Two-sided bounds on the π ionization energies of anthranilic acid

Anthranilic acid, C₇H₇NO₂, has the SMILES Nc1ccccc1C(=O)O, whose order numbers its heavy atoms. It is held planar, with these (y, z) in Å: N1 (−2.17, −0.46), C2 (−0.97, 0.18), C3 (−0.93, 1.60), C4 (0.28, 2.28), C5 (1.50, 1.59), C6 (1.48, 0.20), C7 (0.27, −0.52), C8 (0.28, −1.99), O9 (−0.70, −2.72), O10 (1.53, −2.53), H on N1 (−2.18, −1.47), H on N1 (−3.03, 0.06), H on O10 (1.39, −3.49). The other hydrogens lie on the outer bisectors, with C–H = 1.09 Å. Ĥ is the Coulomb Hamiltonian of 8 of its 12 valence π electrons (64 electrons in all are frozen) in 8 orbitals: π₃² π₄² π₅² π₆² of Hartree–Fock (RHF) in 6-31G, and the 4 virtual π combinations closest to the STO-3G space. Its rounded integrals define a finite-basis problem, not the continuum one. Energies are in eV, with totals counted from E(RHF) = −473.165 Eh. The Fock levels are π₃ −13.18 (49% on O9), π₄ −12.25 (40% on N1), π₅ −9.65 (30% on C7), π₆ −8.00 (28% on C5), π₇ 4.20 (25% on C8), π₈ 6.52 (30% on C2), π₉ 8.02 (32% on C8) and π₁₀ 12.54. Percentages are uncertified weights of orbitals on atoms and, below, of vectors in excitations i → a of the RHF determinant (only the largest are listed).

ψ is the lowest of 1764 ¹A′ states (in Cs). Bound the vertical ionization energies I₁ ≤ I₂ ≤ …, counted within each symmetry, to ²A″ states of C₇H₇NO₂⁺ in the same orbitals, with trial spaces of up to n + 1 holes and n particles (1h, 2h1p, …) and sharp floors under higher levels. Bounds are rounded outwards. Widths are taken from the printed bounds; other table entries, intermediate steps and diagnostics use unrounded values.

As exceptions, the intervals for I + ε and comparisons between bounds come from the printed numbers. In the tables, the Ritz value θ₁ is an upper bound, and so is rounded up.

A converged Temple bound fixes ψ's energy at −1.6213. Counted from there, Ritz values θ_j are upper bounds on I_j. Let W be the Gram matrix of their residuals, with W₁₁ = σ₁². Let β_m be level m + 1, rounded down after an untimed diagonalization and proved by a Cholesky factorization, so that I_(m+1) ≥ β_m. If θ_m < β_m, the eigenvalues of the m×m matrix θ_j δ_jk − W_jk/√((β_m − θ_j)(β_m − θ_k)) are lower bounds on I₁ to I_m (Lehmann; Temple for m = 1).

²A″ has 2352 states, beginning with 90% π₆ hole, 89% π₅ hole, 76% π₄ hole and 74% π₃ hole, and β₁ = 9.50, β₂ = 11.32 and β₃ = 12.30. The bare π₆ hole has θ = 7.997 + 1.621, and 26% of its variance is from 2h1p terms; its largest part is 8.1% π₃² π₆ → π₇ π₉. At 3h2p, θ₁ = 7.903, θ₂ = 9.588, W₁₁ = 3.457, W₂₂ = 3.064 and |W₁₂| = 0.1160. Temple gives I₁ ≥ 7.903 − 3.457/(9.50 − 7.903) ≈ 5.73. For m = 2 the diagonal is 7.903 − 3.457/3.417 = 6.89 and 9.588 − 3.064/1.732 = 7.82, and the coupling 0.1160/√(3.417×1.732) = 0.0477, so I₁ ≥ 6.88 and I₂ ≥ 7.82.
space | size | ms | θ₁ | σ₁ | I₁ ≥ (m = 1) | I₁ ≥ (m = 2) | I₁ ≥ (m = 3) | I₂ without β₁ | I₃ without β₂
1h | 4 | 11 | 9.62 | 5.89 | – | −656 | – | [−10.78, 11.28] | ≤ 13.87
2h1p | 68 | 8 | 8.96 | 5.14 | −39.65 | −22.62 | – | [−2.22, 10.58] | ≤ 12.64
3h2p | 412 | 16 | 7.91 | 1.86 | 5.73 | 6.88 | 4.72 | [7.82, 9.59] | [8.46, 11.50]
4h3p | 1176 | 180 | 7.85 | 1.18 | 7.00 | 7.44 | 7.51 | [9.11, 9.53] | [9.49, 11.38]
5h4p | 1940 | 1200 | 7.814 | 0.252 | 7.775 | 7.795 | 7.799 | [9.488, 9.505] | [11.20, 11.34]
6h5p | 2284 | 1200 | 7.8128 | 0.112 | 7.8053 | 7.8091 | 7.8099 | [9.5016, 9.5043] | [11.308, 11.331]
At 5h4p, m = 3 is 2.6 times as tight as Temple.

The best bounds, including those from β, compare with Koopmans' theorem (ε is the Fock level, as rounded) as follows, for the distinct tabulated levels enclosed to within 2 eV:
state | largest part | I | width/I | Koopmans' −ε | I + ε
1 ²A″ | 90% π₆ hole | [7.8099, 7.8128] | 0.037% | 8.00 | [−0.1901, −0.1872]
2 ²A″ | 89% π₅ hole | [9.5016, 9.5043] | 0.028% | 9.65 | [−0.1484, −0.1457]
3 ²A″ | 76% π₄ hole | [11.32, 11.331] | 0.097% | 12.25 | [−0.930, −0.919]